A lower bound from overlapping impurity models for a nine-site piece of the triangular lattice in the attractive Hubbard model

The sites, with one orbital each, lie on a triangular grid:

   1   2   3
 4   5   6   7
   8       9

The 15 nearest-neighbour bonds are 1–2–3, 4–5–6–7, 1–4, 1–5, 2–5, 2–6, 3–6, 3–7, 4–8, 5–8, 6–9 and 7–9. The Hamiltonian is H = −t Σ hᵢⱼ + U Σ nᵢ↑nᵢ↓, where hᵢⱼ = Σσ (c†ᵢσ cⱼσ + h.c.) hops along a bond. Here t = 1 and U = −2, so energies are in units of t.

We bound E₀, the lowest energy of this finite lattice model with nine electrons, by writing H as small impurity models plus free electrons.

Bounds are rounded outwards (lower ones down, upper ones up). Gaps and their percentages come from the printed numbers.

The one-electron levels are −3.639, −2.303, −0.774, 0, 0.312, 1.195, 1.303, 1.906 and 2, so nine free electrons leave an open shell, with one in the orbital at 0.312. The best determinant found gives −17.811 and a Lanczos vector of spin 1/2 over 15,876 determinants gives E₀ ≤ −18.208. The difference, 0.397, serves as the correlation energy.

Let P be the spin-summed density matrix of free electrons at a temperature τ. For τ = 0.3, the best of seven tried for single sites, the chemical potential is 0.42 and the occupations, each rounded from its full value, are over 1.99 (×2), 1.96, 1.60, 1.17, 0.14, 0.10 and 0.01 (×2). In P, site i is tied to just one other orbital, its bath fᵢ ∝ Σ Pᵢⱼcⱼ over j ≠ i. Since −2n↑n↓ = −(n − 1)² − (n − 1), we take from H, for each site, the two-orbital piece −(nᵢ − 1)² − vΣσ(c†ᵢσfᵢσ + h.c.) + a(nᵢ − 1) + b(Σσ f†ᵢσfᵢσ − 1), with fᵢ normalized. What remains has no interaction, and the lowest energies of all the parts add up to a lower bound, although the fᵢ overlap. A piece's lowest energy is taken over all electron numbers. Below, fᵢ is row i of 100P, rounded and without its smallest entries, for the first of the equivalent sites; v, a and b are tuned; and the slack is the piece's mean in the symmetry-averaged trial state less its bound.

sites | fᵢ ∝ | v | a | b | energy ≥ | slack
1, 3 | 47c₄ + 44c₂ − 33c₈ + 31c₅ − 13c₃ − 12c₆ − 6c₇ + 3c₉ | 0.31 | 0.13 | 0.17 | −1.3009 | 0.152
2 | 44c₁ + 44c₃ + 40c₅ + 40c₆ − 25c₈ − 25c₉ − 20c₄ − 20c₇ | 0.53 | 0.01 | −0.02 | −1.6730 | 0.113
4, 7 | 56c₈ + 47c₁ + 35c₅ − 20c₂ − 17c₆ + 15c₇ − 6c₃ + 3c₉ | 0.35 | 0.17 | 0.13 | −1.3638 | 0.151
5, 6 | 47c₈ + 40c₂ + 37c₆ + 35c₄ + 31c₁ − 17c₇ − 12c₃ + 3c₉ | 0.41 | 0.23 | 0.16 | −1.4684 | 0.126
8, 9 | 56c₄ + 47c₅ − 33c₁ − 25c₂ − 9c₉ + 3c₃ + 3c₆ + 3c₇ | 0.36 | −0.06 | −0.02 | −1.3799 | 0.066

The 9 pieces add up to at least −12.699. H's one-body matrix less theirs has eigenvalues e = −3.000, −1.762, −0.019, 0.321 (twice), 0.327, 0.330, 0.770 and 0.903, and the remainder is Σ e(n − 1) over those orbitals. With 9 electrons Σ e(n − 1) is at least −6.791, so E₀ ≥ −6.791 − 12.699 = −19.49. The 9 pieces' slacks add up to 1.103, which is 86% of the 1.282 between this and the upper bound.

With P unrounded, τ sets how far the baths reach. A piece can also be a bond with its baths (orthogonalized to it and each other), any one-body terms and tuned shares of U. Each bound is found and verified in about 0.2 s for sites and 1.6 s for bonds, and gaps are shares of the correlation energy.

τ | neighbours' share of Σ Pᵢⱼ², i ≠ j | E₀ ≥ from 9 sites | gap | E₀ ≥ from 15 bonds | gap
0.1 | 78% | −19.551 | 338% | −18.985 | 196%
0.2 | 80% | −19.504 | 326% | −18.942 | 185%
0.3 | 83% | −19.482 | 321% | −18.930 | 182%
0.5 | 89% | −19.509 | 328% | −18.934 | 183%
0.7 | 93% | −19.499 | 325% | −18.932 | 182%
1 | 97% | −19.520 | 330% | −18.936 | 183%
2 | 99.6% | −19.565 | 342% | −18.987 | 196%

At τ = 0.3, the 26 connected triples with their baths (up to six orbitals, 88 s) give E₀ ≥ −18.618, a gap of 103%. Without baths, the bounds and gaps are −22.120 (985%) for sites, −21.453 (817%) for bonds, −20.333 (535%) for triples and −19.599 (350%) for connected sets of four. At best, −18.618 ≤ E₀ ≤ −18.208. At other U, the best of those temperatures give:

U | best determinant | E₀ ≤ | τ | E₀ ≥ from sites | gap | τ | E₀ ≥ from bonds | gap
−0.5 | −14.2696 | −14.2971 | 0.2 | −14.6017 | 1108% | 0.2 | −14.4259 | 468%
−1 | −15.431 | −15.539 | 0.2 | −16.121 | 539% | 0.2 | −15.841 | 280%
−4 | −23.203 | −24.214 | 1 | −26.483 | 224% | 2 | −25.656 | 143%
−8 | −36.851 | −38.075 | 2 | −41.998 | 321% | 2 | −40.898 | 231%